Two electrons on a ring with a barrier

Two electrons (ħ = m = 1) move in the continuum on a ring of circumference 10, with −5 ≤ x ≤ 5, in the potential v(x) = 2χ[−0.25, 0.25], where χ is 1 on its interval and 0 elsewhere. They have the softened Coulomb repulsion w(r) = 2/√(r² + 0.25) along the chord r = (10/π)|sin(πΔx/10)|. E is the lowest singlet without flux. What does a flux Φ of half a quantum do?

Bounds, including those on w and one-electron levels, are rounded outwards (lower ones down, upper ones up). Tabulated gaps come from the printed numbers.

The lowest one-electron levels are:
Φ | orbital | free wavenumber | energy to first order in v | certified at least
0 | 1 | 0 | 0 + 0.100 | 0.036
0 | 2, 3 | ±(1/5)π | 0.197 + 0.100 ± 0.098 | 0.198, 0.337
0 | 4, 5 | ±(2/5)π | 0.790 + 0.100 ± 0.094 | 0.795, 0.972
½ | 1, 2 | ±(1/10)π | 0.049 + 0.100 ± 0.100 | 0.049, 0.147
Dropping w gives E ≥ 2 × 0.036 = 0.072, and w ≥ w(10/π) ≥ 0.620 raises that to 0.692.

A preliminary trial state gives E ≤ 0.93. Bazley's inequality w ≥ P[P(w + c)⁻¹P]⁻¹P − c holds for any projection P and shift c > 0. If P keeps the orbital products with energy under the cutoff 0.93 + c, all others stay at or above 0.93, and a finite matrix gives the bound. For the orbitals (1,1) alone, ⟨w⟩ ≈ 1.443 would become 1/0.5428 − 0.7 ≈ 1.142 at c = 0.7. The cutoff 1.63 keeps 13 singlets and gives 0.925. The final trial state's main configurations in the first eight orbitals have these uncertified weights.
orbitals | energy | in that matrix's lowest state | in the final trial state
(1,1) | 2 × 0.036 = 0.072 | 0.5793 | 0.5791
(2,2) | 2 × 0.198 = 0.396 | 0.2669 | 0.2671
(1,3) | 0.036 + 0.337 = 0.373 | 0.1216 | 0.1216
(3,3) | 2 × 0.337 = 0.674 | 0.0300 | 0.0300
(1,5) | 0.036 + 0.972 = 1.008 | 0.0007 | 0.0007
(2,4) | 0.198 + 0.795 = 0.993 | 0.0007 | 0.0007
(3,5) | 0.337 + 0.972 = 1.309 | 0.0006 | 0.0006
all others | – | 0.0002 | 0.0002

Rayleigh–Ritz gives upper bounds, and gaps are relative to w's effect, 0.853.
c | cutoff | states | lower | upper | gap | time
0.7 | 1.63 | 13 | 0.92506 | 0.92527 | 0.025% | 60 ms
3 | 3.93 | 33 | 0.925108 | 0.925139 | 0.0036% | 60 ms
10 | 10.93 | 94 | 0.925112 | 0.925132 | 0.0023% | 80 ms
So 0.925112 ≤ E ≤ 0.925132. Even without w, the enclosures of the orbital energies would leave a gap of 9.7×10⁻⁶. The trial state has ⟨w⟩ ≈ 0.709 and largest natural occupations 1.354, 0.535, 0.110, under 0.001.

The same method encloses the other states.
state | bound without w | main orbitals and weight | lower | upper | minus E
lowest triplet at Φ = 0 | 0.234 | (1,2), 95% | 0.961651 | 0.961664 | [0.036519, 0.036552]
lowest singlet at Φ = ½ | 0.098 | (1,1), 44% | 0.9593822 | 0.9593912 | [0.0342502, 0.0342792]
lowest triplet at Φ = ½ | 0.196 | (1,2), 95% | 0.927715 | 0.927734 | [0.002583, 0.002622]
The flux raises the ground state by between 0.002583 and 0.002622. The ground state is a singlet at Φ = 0 and a triplet at Φ = ½.

Other repulsions give:
w | ground state at Φ = 0 | at Φ = ½ | shift
0.2/√(r² + 0.25) | singlet [0.20171, 0.20173] | singlet [0.23680, 0.23681] | [0.03507, 0.03510]
0.5/√(r² + 0.25) | singlet [0.35332, 0.35335] | triplet [0.38761, 0.38764] | [0.03426, 0.03432]
1/√(r² + 0.25) | singlet [0.55925, 0.55928] | triplet [0.57154, 0.57157] | [0.01226, 0.01232]
3/√(r² + 0.25) | singlet [1.27403, 1.27406] | triplet [1.27480, 1.27482] | [0.00074, 0.00079]